Weighted clusters for the spin-1 Heisenberg model on the square-kagome lattice, J = (1, 1)

Spins 1 sit on the infinite square-kagome lattice (corner-sharing triangles around squares and octagons). Its 2D cell has six sites (A1, A2, B1 to B4), and B2(0,1) is B2 shifted by (0,1) cells. Each cell's twelve bonds form two symmetry classes:
class 1, J₁ = 1: A1–B1, A1–B2(0,1), A1–B3, A1–B4(0,1), A2–B1(−1,0), A2–B2(−1,0), A2–B3, A2–B4 (making a connected net)
class 2, J₂ = 1: B1–B2, B1–B3, B2–B4, B3–B4 (making squares)
H = Σ J Sᵢ·Sⱼ counts each bond once, with ħ = 1. Bound the ground-state energy per site, e.

Bounds are rounded outwards (lower ones down, upper ones up). Unless stated otherwise, gaps and percentages come from the printed numbers.

Let c₁, c₂ be the means of ⟨S·S⟩ over each class. Then e = (4/3)c₁ + (2/3)c₂. Adding angular momenta shows 2c₁ + c₂ ≥ −3 on a triangle (A1, B1, B3). Multiplying by 2/3 gives e ≥ −2.0000.

Any state bounds e from above. These repeat a unit along the given cell vectors, perhaps with commuting or disjoint gates on top, so that interval arithmetic can evaluate them on the infinite lattice.
optimized unit | repeated by | e ≤
six unentangled spins | (1,0) (0,1) | −1 + 10⁻⁶
six spins with 12 commuting gates exp(−iθSᶻSᶻ), one a bond, in local axes | (1,0) (0,1) | −1.2568
one 10-site, one 8-site and one 6-site cluster | (2,0) (0,2) | −1.2958
one 10-site and one 8-site cluster joined by four 3-site gates | (1,1) (1,−2) | −1.3691

For Anderson's cluster bound, spread one cell's total couplings, 8 for c₁ and 4 for c₂, over the matching terms in a cluster, to make an operator W. Averaged over its symmetry copies, ⟨W⟩ = 6e in the ground state, so e ≥ λ/6 for its lowest eigenvalue λ. The weights can be tuned, and other terms added with weights that cancel over equivalent places, since neither changes that average. These are six of 46 clusters tried with tuned weights, each the best trade-off of bound and simplicity in its size range, except III, picked as a weaker contrast:
I, a class-1 bond with two of its five neighbours: A1, B1, B3, A2(1,0)
II, B1 with its four neighbours: B1, B2, B3, A1, A2(1,0)
III, A1 with its four neighbours: A1, B1, B3, B2(0,1), B4(0,1)
IV, a class-1 bond with its five neighbours: A1, B1, B3, B2, A2(1,0), B2(0,1), B4(0,1)
V, A1 with its four neighbours and three further sites: A1, B1, B3, B2(0,1), B4(0,1), B1(0,1), B3(0,1), A2(0,1)
VI, a triangle with its six neighbours and one further site: A1, B1, B3, B2, B4, A1(0,−1), A2, A2(1,0), B2(0,1), B4(0,1)

The table has certified lower bounds on e, with the number of free weights in brackets. The gap is from a row's best bound to the best trial state's energy, relative to that energy's magnitude, 1.3691.
cluster | sites | bonds by class | equal weights | tuned weights | added pair terms | added four-site terms | gap | seconds
I | 4 | 3+1 | −1.9989 | −1.8746 (2) | −1.6992 (4) | none free | 24% | <0.1
II | 5 | 4+2 | −1.6667 | −1.6459 (1) | −1.5846 (2) | none free | 16% | 0.2
III | 5 | 4+2 | −1.6667 | none free | none free | none free | 22% | <0.1
IV | 7 | 6+3 | −1.6569 | −1.5615 (7) | −1.5276 (20) | −1.5234 (35) | 11% | 1
V | 8 | 6+5 | −1.7907 | −1.5603 (9) | −1.5191 (34) | −1.5098 (105) | 10% | 13
VI | 10 | 10+5 | −1.5604 | −1.5025 (7) | −1.4877 (24) | not run | 8.7% | 28
On VI, tuned weights close 30% of the gap from −1.5604 and added pair terms 7.7%.

Number the sites of VI from 1 to 10. Each row's terms share its weight evenly.
for | terms | equal weight | mean in a ground state of that W | tuned weight
c₁ | 1–2, 1–3 | 1.6 | −0.550 | 2.64
c₁ | 1–9, 1–10 | 1.6 | −0.894 | 0.84
c₁ | 2–8, 3–7 | 1.6 | −0.925 | 1.56
c₁ | 4–6, 5–6 | 1.6 | −0.855 | 1.5
c₁ | 4–8, 5–7 | 1.6 | −0.830 | 1.46
c₂ | 2–3 | 0.8 | −0.718 | 1.26
c₂ | 2–4, 3–5 | 1.6 | −0.733 | 1.69
c₂ | 4–5 | 0.8 | −0.411 | 0.86
c₂ | 9–10 | 0.8 | −1.000 | 0.19
Equal weights let c₁ be −0.925 on 2–8 but −0.550 on the equivalent 1–2. Tuning gives these two terms the weights 0.78 and 1.3, and both means become −0.793 in a mixture of the tuned W's lowest states. For total Sᶻ = 0, 1, 2, 3, 4, W's lowest levels are −9.0162, −9.0162, −8.9703, −8.6326, −8.1942, and no other sector goes below the least of them. With these rounded weights, interval Cholesky factorization proves W ≥ −9.0162, so e ≥ −1.5027. The table's −1.5025 comes from a separate certificate, with the weights tuned to seven decimals.

That optimum still tells apart operators that the lattice makes equivalent. Added terms equalize the sets (a), (b) and (c) in turn, each the best of up to four tried, using ten of the 17 further free weights.
set | added terms | mean just before its turn | weight
(a) | (S·S)² on 2–3 | 1.427 | −0.039
(a) | (S·S)² on 2–4, 3–5 | 1.444 | 0.077
(a) | (S·S)² on 4–5 | 1.466 | 0.131
(a) | (S·S)² on 9–10 | 1.000 | −0.169
(b) | (S·S)² on 1–2, 1–3 | 1.537 | 0.107
(b) | (S·S)² on 1–9, 1–10 | 1.577 | 0.277
(b) | (S·S)² on 2–8, 3–7 | 1.409 | −0.27
(b) | (S·S)² on 4–6, 5–6 | 1.457 | −0.04
(b) | (S·S)² on 4–8, 5–7 | 1.398 | −0.074
(c) | S·S on 1–4, 1–5 | −0.027 | 0.237
(c) | S·S on 2–6, 3–6 | −0.107 | −0.114
(c) | S·S on 2–7, 3–8 | −0.082 | −0.072
(c) | S·S on 4–7, 5–8 | −0.076 | −0.051
The nine earlier weights are now 2.584, 1.521, 1.185, 1.318, 1.392, 1.003, 1.855, 0.907, 0.235. With this rounding, W ≥ −8.9305, so e ≥ −1.4885, a gain of 0.0142. With unrounded weights, the three steps bring 55%, 36% and 9% of the gain. The table's −1.4877 comes from a separate certificate, with all 24 free weights tuned to seven decimals.

The best lower bound is the table's entry for VI with added pair terms, whose certificate isn't printed. So −1.4877 ≤ e ≤ −1.3691, which is 0.3691 to 0.4877 below the unentangled state's −1. Diagonalizing 12 sites with periods (1,1) (1,−1) gives an uncertified −1.4684.
uncertified mean | optimum of cluster VI | best trial state | difference × coefficient in e
c₁ | −0.7518 | −0.6633 | 0.1180
c₂ | −0.7279 | −0.7271 | 0.0005
The last column adds up to 0.1185, which differs from cluster VI's gap of 0.1186 owing to rounding.

Retuning cluster V, without added terms, at other values of J₂ gives these bounds, beside its uncertified means:
J₂ | e ≥ | c₁ | c₂
0.25 | −1.4902 | −1.24 | 0.95
0.5 | −1.3334 | −1.07 | 0.28
0.75 | −1.4307 | −0.80 | −0.72
1.25 | −1.7065 | −0.70 | −0.93
1.5 | −1.8695 | −0.63 | −1.02
2 | −2.2365 | −0.52 | −1.16
Used as a trial state at another J₂, the original ground state has energy e + ((2/3)c₂)(J₂ − 1), which can't be below that row's bound. Since e ≤ −1.3691, J₂ = 2 gives c₂ ≥ (−2.2365 + 1.3691)/(2/3) ≥ −1.302 and J₂ = 0.5 gives c₂ ≤ (−1.3334 + 1.3691)/(−1/3) ≤ −0.107.